Bottom of the lowest band, from local energies, in a body-centred tetragonal lattice with space group I4̄c2

A particle in the infinite continuum has H = −∇² + V, where

V = −8 C₁ + 5 C₂
C₁ = sin 2x sin y cos z − sin x sin 2y cos z
C₂ = sin 2x sin y sin z + sin x sin 2y sin z

The coordinates are the phases bᵢ·r of the conventional cell's reciprocal basis, so ∇² = ∂x² + ∂y² + 0.75∂z², with energies in units of ħ²b₁²/2m. Reciprocal vectors G = (h, j, l) have integer entries with h + j + l even, and |G|² = h² + j² + 0.75l². Bound the least energy E₀, which is measured from V's mean.

Bounds and percentage ranges are rounded outwards (lower limits down, upper ones up). Percentages come from the printed numbers.

Term by term V ≥ −(8×2 + 5×2) = −26, and subdividing the cell proves V ≥ v = −12.4. To improve on E₀ ≥ −12.4, write H = (∇ + ∇S)†·(∇ + ∇S) + ε, with S real and periodic. Here ε = V + ∇²S − |∇S|² is the local energy of exp(−S). The first term is nonnegative and annihilates exp(−S), so min ε ≤ E₀ ≤ max ε (Barta).

Build S from C₁ and C₂. Each symmetrized wave C below has −∇²C = tC, so its coefficient in ∇Cᵢ·∇Cⱼ is that in CᵢCⱼ times (tᵢ + tⱼ − t)/2.

wave | t | size at most
C₁ | 5.75 | 2
C₂ | 5.75 | 2
C₃ = cos x cos y | 2 | 1
C₄ = cos 2z | 3 | 1
C₅ = cos 2x + cos 2y | 4 | 2
C₆ = cos x cos y cos 2z | 5 | 1
C₇ = cos 2x cos 2z + cos 2y cos 2z | 7 | 2
C₈ = cos 2x sin 2z − cos 2y sin 2z | 7 | 2
C₉ = cos 3x cos y + cos x cos 3y | 10 | 2
C₁₀ = cos 3x cos y cos 2z + cos x cos 3y cos 2z | 13 | 2
C₁₁ = cos 4x + cos 4y | 16 | 2
C₁₂ = cos 3x cos 3y | 18 | 1
C₁₃ = cos 4x cos 2z + cos 4y cos 2z | 19 | 2
C₁₄ = cos 4x sin 2z − cos 4y sin 2z | 19 | 2
C₁₅ = cos 4x cos 2y + cos 2x cos 4y | 20 | 2
C₁₆ = cos 3x cos 3y cos 2z | 21 | 1
C₁₇ = cos 4x cos 2y cos 2z + cos 2x cos 4y cos 2z | 23 | 2
C₁₈ = cos 4x cos 2y sin 2z − cos 2x cos 4y sin 2z | 23 | 2

C₁² = 1/4 − (1/4) C₃ + (1/4) C₄ − (1/8) C₅ − (1/4) C₆ − (1/8) C₇ + (1/4) C₉ + (1/4) C₁₀ − (1/8) C₁₁ − (1/4) C₁₂ − (1/8) C₁₃ + (1/8) C₁₅ − (1/4) C₁₆ + (1/8) C₁₇, so |∇C₁|² = 23/16 − (19/16) C₃ + (17/16) C₄ − (15/32) C₅ − (13/16) C₆ − (9/32) C₇ + (3/16) C₉ − (3/16) C₁₀ + (9/32) C₁₁ + (13/16) C₁₂ + (15/32) C₁₃ − (17/32) C₁₅ + (19/16) C₁₆ − (23/32) C₁₇
C₁C₂ = (1/8) C₈ − (1/8) C₁₄ + (1/8) C₁₈, so ∇C₁·∇C₂ = (9/32) C₈ + (15/32) C₁₄ − (23/32) C₁₈
C₂² = 1/4 + (1/4) C₃ − (1/4) C₄ − (1/8) C₅ − (1/4) C₆ + (1/8) C₇ − (1/4) C₉ + (1/4) C₁₀ − (1/8) C₁₁ + (1/4) C₁₂ + (1/8) C₁₃ + (1/8) C₁₅ − (1/4) C₁₆ − (1/8) C₁₇, so |∇C₂|² = 23/16 + (19/16) C₃ − (17/16) C₄ − (15/32) C₅ − (13/16) C₆ + (9/32) C₇ − (3/16) C₉ − (3/16) C₁₀ + (9/32) C₁₁ − (13/16) C₁₂ − (15/32) C₁₃ − (17/32) C₁₅ + (19/16) C₁₆ + (23/32) C₁₇

For S = s₁C₁ + s₂C₂, ε has mean −1.4375 s₁² − 1.4375 s₂², and its terms include C₁ times −8 − 5.75 s₁ and C₂ times 5 − 5.75 s₂.

The coefficients −32/23 and 20/23 would make ∇²S cancel V. Tuned for a term-by-term estimate, S = −0.62 C₁ + 0.62 C₂ gives
ε = −1.10515 − 4.435 C₁ + 1.435 C₂ + 0.360375 C₅ + 0.62465 C₆ + 0.216225 C₈ + 0.14415 C₁₀ − 0.216225 C₁₁ + 0.360375 C₁₄ + 0.408425 C₁₅ − 0.91295 C₁₆ − 0.552575 C₁₈.
The waves add up to at most 17.795 in size, so E₀ ≥ −18.91, which is no better than v.

Tuned for the true minimum, S = −0.73 C₁ + 0.33 C₂ gives
ε = −0.9225875 − 3.8025 C₁ + 3.1025 C₂ + 0.5035 C₃ − 0.4505 C₄ + 0.30084375 C₅ + 0.5214625 C₆ + 0.11925 C₇ + 0.13550625 C₈ − 0.0795 C₉ + 0.1203375 C₁₀ − 0.18050625 C₁₁ − 0.3445 C₁₂ − 0.19875 C₁₃ + 0.22584375 C₁₄ + 0.34095625 C₁₅ − 0.7621375 C₁₆ + 0.30475 C₁₇ − 0.34629375 C₁₈.
Subdivision proves −6.23 ≤ ε ≤ 5.9 everywhere.

Since min ε is concave in S, it can be maximized numerically, and then proved by subdivision. The listed waves join S in order of their terms' sizes in the last ε above. The shortfall is measured from the upper end of −3.844 ≤ E₀ ≤ −3.843, which Ritz's method and a Schur complement give in 515 fully symmetric functions (the ground state is positive, so it has that symmetry).

waves in S | rounded coefficients of C₁, C₂ | E₀ ≥ | relative shortfall | time
C₁ and C₂ | −0.73, 0.34 | −6.23 | 62% | 0.1 s
+ C₁₆, C₁₈ | −0.71, 0.37 | −6.13 | 60% | 1.8 s
+ C₅, C₁₅, C₁₇ | −0.91, 0.55 | −5.29 | 38% | 0.8 s
+ C₃, C₄, C₆, C₁₃, C₁₄ | −0.95, 0.60 | −4.69 | 22% | 0.8 s
+ C₇, C₈, C₉, C₁₀, C₁₁, C₁₂ | −0.99, 0.50 | −4.49 | 17% | 0.9 s
+ 18 more from the previous row's ε | −1.1, 0.55 | −4.16 | 8.2% | 1.8 s

The dual of the first row minimizes the energy over densities subject only to the uncertainty relation ⟨−∇²⟩ ≥ (529/64) ⟨C₁⟩²/⟨23/16 − (19/16) C₃ + (17/16) C₄ − (15/32) C₅ − (13/16) C₆ − (9/32) C₇ + (3/16) C₉ − (3/16) C₁₀ + (9/32) C₁₁ + (13/16) C₁₂ + (15/32) C₁₃ − (17/32) C₁₅ + (19/16) C₁₆ − (23/32) C₁₇⟩ and those for other mixtures of C₁ and C₂. These means are uncertified:

mean of | relaxed density | ground state
C₁ | 1.1 | 0.8
C₂ | 0 | −0.11
−∇² | 2.2 | 3.1

Second-order perturbation theory gives −8²×(1/4)/5.75 − 5²×(1/4)/5.75 ≈ −3.8696, which is provably too low, by 0.66% to 0.70% of |E₀|.